A random-field ferromagnet on the kagome lattice, repeating every 12 sites

The infinite kagome lattice consists of the integer points (x, y) with x and y not both even, with metric R² = x² + xy + y². Spins σ = ±1 have H = −Σ J σσ′ − Σ η σ, with bonds on the pairs at R² = 1. The couplings have periods (4,0) and (0,4). A cell's sites are a (1,0), b (3,0), c (0,1), d (1,1), e (2,1), f (3,1), g (1,2), h (3,2), i (0,3), j (1,3), k (2,3), l (3,3). Two letters name a bond, which may cross into the next cell. Unless listed, J = 1 and η = 0.

Sample 1: η = −1 on e, h; η = 1 on i; η = −3 on g; η = 3 on l; η = −4 on b; η = 4 on c, j.
Sample 2: η = −1 on f, j; η = −3 on d; η = 3 on a, e; η = −4 on b.
Sample 3: η = −1 on j; η = −2 on a, e, i; η = 2 on l; η = −3 on g; η = 3 on f.
Sample 4: η = −1 on f, k; η = 1 on a, i; η = 2 on b, j; η = −3 on c, l; η = 4 on e.

Bound each sample's ground-state energy per cell, E₀, over all configurations of the infinite lattice.

Per cell, E = −S + 2W, where S is the sum of the strengths |J| and |η|, and W is that sum over the broken (positive) terms. A path of bonds between opposite fields, written [a…b], must break a bond or an end's field. If such paths are weighted so that those through each term add to at most its strength, their total weight is at most W. Those tried here repeat no letter and have at most 6 terms.

Sample 1 has S = 45. Its shortest candidates have 3 terms ([bi], [bl], [ch], [gi], [gj], [hl]), and the best weights give W ≥ 4. Breaking bl, gj, h, i in every cell (a single letter is a field) would pay for these, but gives [bfc] no break. Allowing up to 4, 5 terms (24, 70 candidates) gives 7, 9.
The certificate puts weight 1 on [bl], [ch], [gi], [gj], [bfc], [bij], [bedc], [cadg], [efhl]. So E₀ ≥ −45 + 2·9 = −27.
Setting σ = +1 on the whole cell breaks b, e, g, h, so W = 9 and E₀ = −27. The shortest paths proved 44% of W. A ground state can break terms with spare strength only at zero density, and here these are aj, ak, eg, hk, il, jk, kl, j, l.

Sample 2 has S = 39. Its shortest candidates have 3 terms ([ad], [aj], [be], [de], [ef]), and the best weights give W ≥ 5. Breaking ad, aj, be, de, ef in every cell would pay for these, but gives [acd] no break. Allowing up to 4 terms (12 candidates) gives 6.
The certificate puts weight 1 on [ad], [aj], [be], [de], [ef], [acd]. So E₀ ≥ −39 + 2·6 = −27.
Setting σ = −1 on the whole cell breaks a, e, so W = 6 and E₀ = −27. The shortest paths proved 83% of W. Strength is spare on ak, bf, bi, bl, cf, ch, dg, eg, fh, gi, gj, hk, hl, ij, il, jk, kl, b.

Sample 3 has S = 39. Its shortest candidates have 3 terms ([ef], [il]), and the best weights give W ≥ 2. Breaking ef, il in every cell would pay for these, but gives [acf] no break. Allowing up to 4 terms (12 candidates) gives 5.
The certificate puts weight 1 on [ef], [il], [acf], [fbi], [jkl]. So E₀ ≥ −39 + 2·5 = −29.
Setting σ = −1 on the whole cell breaks f, l, so W = 5 and E₀ = −29. The shortest paths proved 40% of W. Strength is spare on ad, aj, ak, be, bl, cd, ch, de, dg, eg, fh, gi, gj, hk, hl, ij, a, e, g.

Sample 4 has S = 42. Its shortest candidates have 3 terms ([ac], [ak], [bf], [bl], [ef], [il], [jk]), and the best weights give W ≥ 5. Breaking ac, bl, il, f, k in every cell would pay for these, but gives [adc] no break. Allowing up to 4 terms (27 candidates) gives 8.
The certificate puts weight 1 on [ac], [bl], [ef], [il], [bfc], [cde], [jak], [jkl]. So E₀ ≥ −42 + 2·8 = −26.
Setting σ = +1 on the whole cell breaks c, f, k, l, so W = 8 and E₀ = −26. The shortest paths proved 63% of W. Strength is spare on ad, be, bi, ch, dg, eg, fh, gi, gj, hk, hl, ij, e.

All this took 0.06 s.